Glauber dynamics of the Ising ferromagnet on the diamond lattice

Every site of the diamond lattice (each site has 4 neighbours) has a spin + or −. A configuration's weight has a factor 5/3 per bond with equal spins. At rate 1 each site is redrawn given the rest. Bound the generator's least nonzero decay rate Δ, for all large periodic systems whose sides are multiples of 6 cells.

All bounds and ranges are rounded outwards (lower limits down, upper ones up). The percentage width comes from the printed bounds.

Dobrushin's bound. A one-site difference between two coupled copies heals at rate 1. It spreads to a neighbour no faster than its influence, the total variation by which it changes that neighbour's law. So Δ ≥ 1 − Σ influence. Throughout, outside neighbours are treated as independent, even if shared or adjacent, which only adds cases. A site's law, as one neighbour (the partner) changes, with one row for each value of its odds:
other neighbours | odds +:− without the partner | P(+) if the partner is +, − | influence
+++ | 125:27 | 625/706, 25/34 | 900/6001
++− | 5:3 | 25/34, 1/2 | 4/17
+−− | 3:5 | 1/2, 9/34 | 4/17
−−− | 27:125 | 9/34, 81/706 | 900/6001
Here 1 − (4·4/17) gives Δ ≥ 1/17.

Pairs. Minus the generator is a sum H of projectors hₓ = 1 − (conditional average over site x), which commute unless adjacent, so H² ≥ H + Σ{h,h′} over bonds. Also {h,h′} ≥ −c(h + h′), with c the two sites' maximal correlation given the rest. The largest distinct values:
their odds without each other | joint weights | c²
5:3, 5:3 | [[25,9], [9,9]] | 144²/(34·18·34·18) = 16/289
So the largest c equals the largest influence, and this gains nothing on Dobrushin.

The coefficient of h may depend on the other sites, which h leaves alone. An exact check shows {h,h′} + ah + a′h′ ≥ 0 with these a, listed by the site's odds without its partner, for partner +, −:
125:27 → 0.226, 0.139; 5:3 → 0.255, 0.226; 27:125 → 0.139, 0.226; 3:5 → 0.226, 0.255
Over its bonds, a site's a add up to 4·0.226 = 0.904 amid ++++; 0.139 + 3·0.255 = 0.904 amid +++−; 2·0.226 + 2·0.226 = 0.904 amid ++−−; 0.139 + 3·0.255 = 0.904 amid +−−−; 4·0.226 = 0.904 amid −−−−. The largest possible sum is 0.904, so Δ ≥ 0.096.

Clusters. A semidefinite program shares the products in H² among the bonds and the connected sets of k sites, so that each set's Σb{h,h′} + Σah is ≥ 0 for every boundary. Then Δ ≥ 1 − Σa, summed over the sets that contain a site.
k | shapes | boundary cases | Δ ≥ (each a constant) | Δ ≥ (each a depends on the neighbours) | unknowns in the latter | seconds
2 | 1 | 10 | 0.0588 | 0.0989 | 8 | 0.02
3 | 1 | 40 | 0.0588 | 0.120 | 27 | 0.06
4 | 2 | 128 | 0.0887 | 0.130 | 50 | 0.8
5 | 3 | 519 | 0.106 | 0.135 | 105 | 24
Without the positive products of non-neighbours, k = 5 gives 0.122.

Upper bound. Δ ≤ ⟨H²⟩/⟨H⟩ for any test function. Take Σεₓuₓ, with u = 1, −1 on +, − and ε of one sign. With dₓ = hₓuₓ, the ratio is 1 + 2Σ_bonds Re(ε*ε′)⟨dd′⟩/Σ_sites |ε|²⟨d²⟩. Each average lies between its extremes over all boundary conditions of a surrounding patch:
patch | ⟨d²⟩ | ⟨dd′⟩ | Δ ≤
8 sites (0.01 s) | 0.621 to 0.855 | −0.184 to −0.114 | 0.467
10 sites (0.02 s) | 0.636 to 0.849 | −0.184 to −0.116 | 0.454
14 sites (0.02 s) | 0.666 to 0.834 | −0.182 to −0.123 | 0.411
20 sites (0.5 s) | 0.695 to 0.817 | −0.177 to −0.131 | 0.359
Per cell, the last is 1 + (−8·0.131)/(2·0.817). So 0.135 ≤ Δ ≤ 0.359, a width of 62% of the upper bound.